A ground-state bootstrap for a spin-½ chain with XXZ, ZXX, ZXZ and X terms

Each site n ∈ ℤ has a spin ½, with Pauli matrices Xₙ, Yₙ, Zₙ, and

H = Σₙ [XₙXₙ₊₁Zₙ₊₂ + ZₙXₙ₊₁Xₙ₊₂ + 2 ZₙXₙ₊₁Zₙ₊₂ + 0.5 Xₙ].

Without a trial state, bound ⟨XₙZₙ₊₁⟩ and the energy per site, e, in every translation-invariant ground state.

Bounds are rounded outwards (lower ones down, upper ones up). Widths and percentages come from the printed bounds.

A ground state is stationary and no local operator A can lower its energy, so ⟨[H, A]⟩ = 0 and ⟨A†[H, A]⟩ ≥ 0. Here

[H, Xₙ] = 2i(Xₙ₋₂Xₙ₋₁Yₙ + 2Zₙ₋₂Xₙ₋₁Yₙ + YₙXₙ₊₁Xₙ₊₂ + 2YₙXₙ₊₁Zₙ₊₂),
[H, Yₙ] = 2i(0.5Zₙ − Xₙ₋₂Xₙ₋₁Xₙ − 2Zₙ₋₂Xₙ₋₁Xₙ + Zₙ₋₂Xₙ₋₁Zₙ + Xₙ₋₁ZₙZₙ₊₁ + Zₙ₋₁ZₙXₙ₊₁ + 2Zₙ₋₁ZₙZₙ₊₁ − XₙXₙ₊₁Xₙ₊₂ − 2XₙXₙ₊₁Zₙ₊₂ + ZₙXₙ₊₁Zₙ₊₂),
[H, Zₙ] = 2i(−0.5Yₙ − Zₙ₋₂Xₙ₋₁Yₙ − Xₙ₋₁YₙZₙ₊₁ − Zₙ₋₁YₙXₙ₊₁ − 2Zₙ₋₁YₙZₙ₊₁ − YₙXₙ₊₁Zₙ₊₂).

A semidefinite program over locally translation-invariant density matrices on four spins gives only ⟨XₙZₙ₊₁⟩ ≥ −0.708. Each line adds one equation, or the real part of one inequality, rescaled and with its strings translated to the origin. It was picked for its gain and brevity, from up to 12 violated ones tried at that step. Its value at the previous optimum and the program's new bound follow.
- A = Y₁Y₂ − iZ₁Y₂: ⟨2X₁ + X₁X₂ + 2Z₁X₂ + 3X₁X₂Z₃ + 5Z₁X₂X₃ + 8Z₁X₂Z₃ + 2X₁X₂X₃Z₄ + 2X₁Z₂X₃X₄ + 4X₁Z₂X₃Z₄⟩ ≤ −1 (was 4.00), and now ⟨XₙZₙ₊₁⟩ ≥ −0.680.
- A = Y₁Z₂: ⟨2X₁Z₂ − Y₁Y₂ + 5Z₁Z₂ − 2X₁X₂X₃Z₄ − 2Y₁Y₂X₃Z₄ − 4Z₁X₂X₃Z₄ + 2Z₁X₂Z₃Z₄⟩ = 0 (was −1.97), and now ⟨XₙZₙ₊₁⟩ ≥ −0.669.
- A = Z₁Y₂: ⟨Y₁Y₂ − 2Z₁X₂ − 5Z₁Z₂ + 2Z₁X₂X₃X₄ + 4Z₁X₂X₃Z₄ + 2Z₁X₂Y₃Y₄ − 2Z₁Z₂X₃Z₄⟩ = 0 (was −1.46), and now ⟨XₙZₙ₊₁⟩ ≥ −0.664.
- A = X₁Y₂: ⟨X₁Z₂ + 2Z₁Z₂ − 2X₁X₃ − 4Z₁X₃ + 2Z₁Z₃ − 2X₁X₂X₃X₄ − 4X₁X₂X₃Z₄ + 2X₁X₂Y₃Y₄ + 2X₁Z₂X₃Z₄ + 4Z₁X₂Y₃Y₄⟩ = 0 (was 1.37), and now ⟨XₙZₙ₊₁⟩ ≥ −0.658.

Starting afresh from ⟨XₙZₙ₊₁⟩ ≤ 0.708:
- A = Y₁X₂ − iZ₁X₂: ⟨X₁ + 2X₁Z₂ + 2Z₁X₂ + 2Z₁X₃ + 3X₁X₂Z₃ + 7Z₁X₂X₃ + 8Z₁X₂Z₃ + 2X₁Z₂X₃X₄ + 4X₁Z₂X₃Z₄⟩ ≤ −1 (was 5.41), and now ⟨XₙZₙ₊₁⟩ ≤ 0.669.
- A = X₁Y₂: ⟨X₁Z₂ + 2Z₁Z₂ − 2X₁X₃ − 4Z₁X₃ + 2Z₁Z₃ − 2X₁X₂X₃X₄ − 4X₁X₂X₃Z₄ + 2X₁X₂Y₃Y₄ + 2X₁Z₂X₃Z₄ + 4Z₁X₂Y₃Y₄⟩ = 0 (was 2.21), and now ⟨XₙZₙ₊₁⟩ ≤ 0.655.
- A = Y₁: ⟨Z₁ − 4X₁X₂X₃ − 4X₁X₂Z₃ + 2X₁Z₂Z₃ − 4Z₁X₂X₃ + 4Z₁X₂Z₃ + 2Z₁Z₂X₃ + 4Z₁Z₂Z₃⟩ = 0 (was 1.51), and now ⟨XₙZₙ₊₁⟩ ≤ 0.651.
- A = Y₁Z₂: ⟨2X₁Z₂ − Y₁Y₂ + 5Z₁Z₂ − 2X₁X₂X₃Z₄ − 2Y₁Y₂X₃Z₄ − 4Z₁X₂X₃Z₄ + 2Z₁X₂Z₃Z₄⟩ = 0 (was 1.22), and now ⟨XₙZₙ₊₁⟩ ≤ 0.646.

Starting afresh from e ≤ 2.400:
- A = 3Y₁X₂ − iZ₁X₂: ⟨5X₁ + 6X₁Z₂ + 6Z₁X₂ + 6Z₁X₃ + 19X₁X₂Z₃ + 39Z₁X₂X₃ + 56Z₁X₂Z₃ + 6X₁Z₂X₃X₄ + 12X₁Z₂X₃Z₄⟩ ≤ −3 (was 72.11), and now e ≤ 0.704.
- A = Y₁Z₂: ⟨X₁ + 3X₁X₂Z₃ + Z₁X₂X₃ + 4Z₁X₂Z₃⟩ ≤ 0 (was 2.42), and now e ≤ 0.247.
- A = Y₁Y₂ + 2iZ₁Y₂: ⟨5X₁ − 2X₁X₂ − 4Z₁X₂ + 6X₁X₂Z₃ + 14Z₁X₂X₃ + 20Z₁X₂Z₃ − 4X₁X₂X₃Z₄ − 4X₁Z₂X₃X₄ − 8X₁Z₂X₃Z₄⟩ ≤ 2 (was 12.54), and now e ≤ 0.160.

The state may be averaged over complex conjugation and over the Pauli strings that commute with H, which settles many equations. With the remaining ones that fit the window (for single strings A within it), and the inequalities of all A on k adjacent spins, the bounds are as follows. Widths are those of e, relative to the estimate |e| ≈ 2.3409 from the trial state below.

spins | k | equations | ⟨XₙZₙ₊₁⟩ | e | width / |e| | time
3 | 1 | 1 | −0.708 to 0.707 | −2.861 to 0.245 | 133% | 0.07 s
4 | 2 | 5 | −0.578 to 0.604 | −2.394 to −0.071 | 99% | 0.1 s
5 | 3 | 22 | 0.052 to 0.258 | −2.366 to −2.118 | 11% | 2 s
6 | 3 | 92 | 0.111 to 0.217 | −2.352 to −2.249 | 4.4% | 27 s

A matrix-product state of bond dimension 32 has ⟨XₙZₙ₊₁⟩ = 0.1710 and proves e ≤ −2.3409. On five spins:

conditions | ⟨XₙZₙ₊₁⟩
equations only | −0.630 to 0.657
equations, k = 1 | −0.597 to 0.613
equations, k = 2 | −0.509 to 0.552
equations, k = 3 | 0.052 to 0.258
e ≤ −2.3409 only | −0.025 to 0.348
equations, k = 3, e ≤ −2.3409 | 0.136 to 0.198

The interval from commutators, of width 0.206, is 1.8 times narrower than the one from the trial energy, of width 0.373. On five spins positivity alone gives e ≥ −2.366, and commutators add nothing to these digits. Without a trial state, the best bounds are 0.111 ≤ ⟨XₙZₙ₊₁⟩ ≤ 0.217 and −2.352 ≤ e ≤ −2.249. They come from the first table's row for six spins. The programs' certificates are not printed.